A strict-correlation bound on the ground state of three electrons hopping on 5 sites of a square lattice

A finite lattice model has three spin-polarized electrons, at most one per site. The sites are A (0,0), B (1,0), C (0,1), D (1,1), E (0,2):

  A B
  C D
  E

The Coulomb pair energy 60/r is rounded to w = 60, 42, 30, 27 at squared distances r² = 1, 2, 4, 5. An attraction −w to each of D and E (−90 on the site itself) gives the rounded site energies v = A −72, B −87, C −120, D −132, E −132. With n_i counting the particles on site i, the Hamiltonian is Ĥ = T + Σ v_i n_i + W, where W is the total repulsion and T hops with amplitude −t = −15 along the bonds AB, AC, BD, CD, CE. E₀ is its lowest eigenvalue.

Bounds are rounded outwards (lower ones down, upper ones up). Gaps come from the printed numbers.

The pair energies are
   B  C  D  E
A 60 60 42 30
B    42 60 27
C       60 60
D          42

Upper bounds. Without hopping, a best configuration (list of occupied sites) is ADE, with repulsion 42 + 30 + 42 = 114 and site energy −336, so E₀ ≤ −222. A trial vector from diagonalizing 10 states gives E₀ ≤ −249.37, with ⟨n⟩ = A 0.59, B 0.30, C 0.20, D 0.95, E 0.95 (rounding makes them total 2.99). Gaps are relative to the 27.37 that hopping gains.

Lower bounds. For any potential u, Ĥ = (T + Σ (v_i + u_i) n_i) + (W − Σ u_i n_i). The first part describes free fermions, and is at least the sum of its lowest filled levels, which are rounded down here. The second is classical, and is at least its minimum over the 10 configurations.
1. Take u = 0. The filled levels sum to −150.97 − 134.24 − 107.95 = −393.16. The classical minimum is 114, at ADE. So E₀ ≥ −279.16 (gap 109%).
2. Take u = −v, which leaves bare hopping. The filled levels sum to −32.04 − 9.94 + 0.00 = −41.98. The classical minimum is 114 − 336 = −222, at ADE (tied with BDE and CDE). So E₀ ≥ −263.98 (gap 53%).
3. Take the mean field of the trial occupations, Σ_{j≠i} w_ij ⟨n_j⟩, rounded and shifted: u = (20, 48, 84, 17, 0). The filled levels sum to −134.74 − 120.33 − 64.21 = −319.28. The classical minimum is 129 − 132 = −3, at BCE. So E₀ ≥ −322.28 (gap 266%).
4. Maximize over u, which is Kohn–Sham theory with the strictly correlated functional, and round: u = (0, 15, 48, 48, 15). The filled levels sum to −122.90 − 103.27 − 77.70 = −303.87. The classical minimum is 114 − 63 = 51, at ADE (tied with BCD, BCE, BDE and CDE). So E₀ ≥ −252.87 (gap 13%).

Before u is rounded, mixtures of the free ground states and of the classical minima share one density, A 0.69, B 0.28, C 0.24, D 0.85, E 0.94 (uncertified). The determinant of the filled levels is itself a trial state, with energy at most −246.8. The gap of 3.50 has two sources: the trial vector lies 1.50 above step 4's sum of levels and 2.00 above its classical minimum. Eight of the vector's likeliest configurations are
configuration | repulsion W | Σu | W − Σu above its minimum | probability
ADE | 42 + 30 + 42 = 114 | 63 | 0 | 0.520
BDE | 60 + 27 + 42 = 129 | 78 | 0 | 0.257
CDE | 60 + 60 + 42 = 162 | 111 | 0 | 0.130
ACE | 60 + 30 + 60 = 150 | 63 | 36 | 0.024
ACD | 60 + 42 + 60 = 162 | 96 | 15 | 0.024
BCD | 42 + 60 + 60 = 162 | 111 | 0 | 0.020
ABE | 60 + 30 + 27 = 117 | 30 | 36 | 0.019
BCE | 42 + 27 + 60 = 129 | 78 | 0 | 0.0039

Changing the hopping, with u optimized anew and each gap relative to that hopping's gain:
t | E₀ ≥, with u = 0 | E₀ ≥, best u | E₀ ≤ | gap
1 | −270.1 | −223.508 | −223.448 | 4.1%
3 | −270.4 | −226.962 | −226.541 | 9.3%
10 | −274.2 | −241.41 | −239.11 | 13%
15 | −279.2 | −252.87 | −249.37 | 13%
30 | −304.6 | −289.86 | −283.90 | 9.6%
100 | −492.3 | −474.04 | −468.18 | 2.4%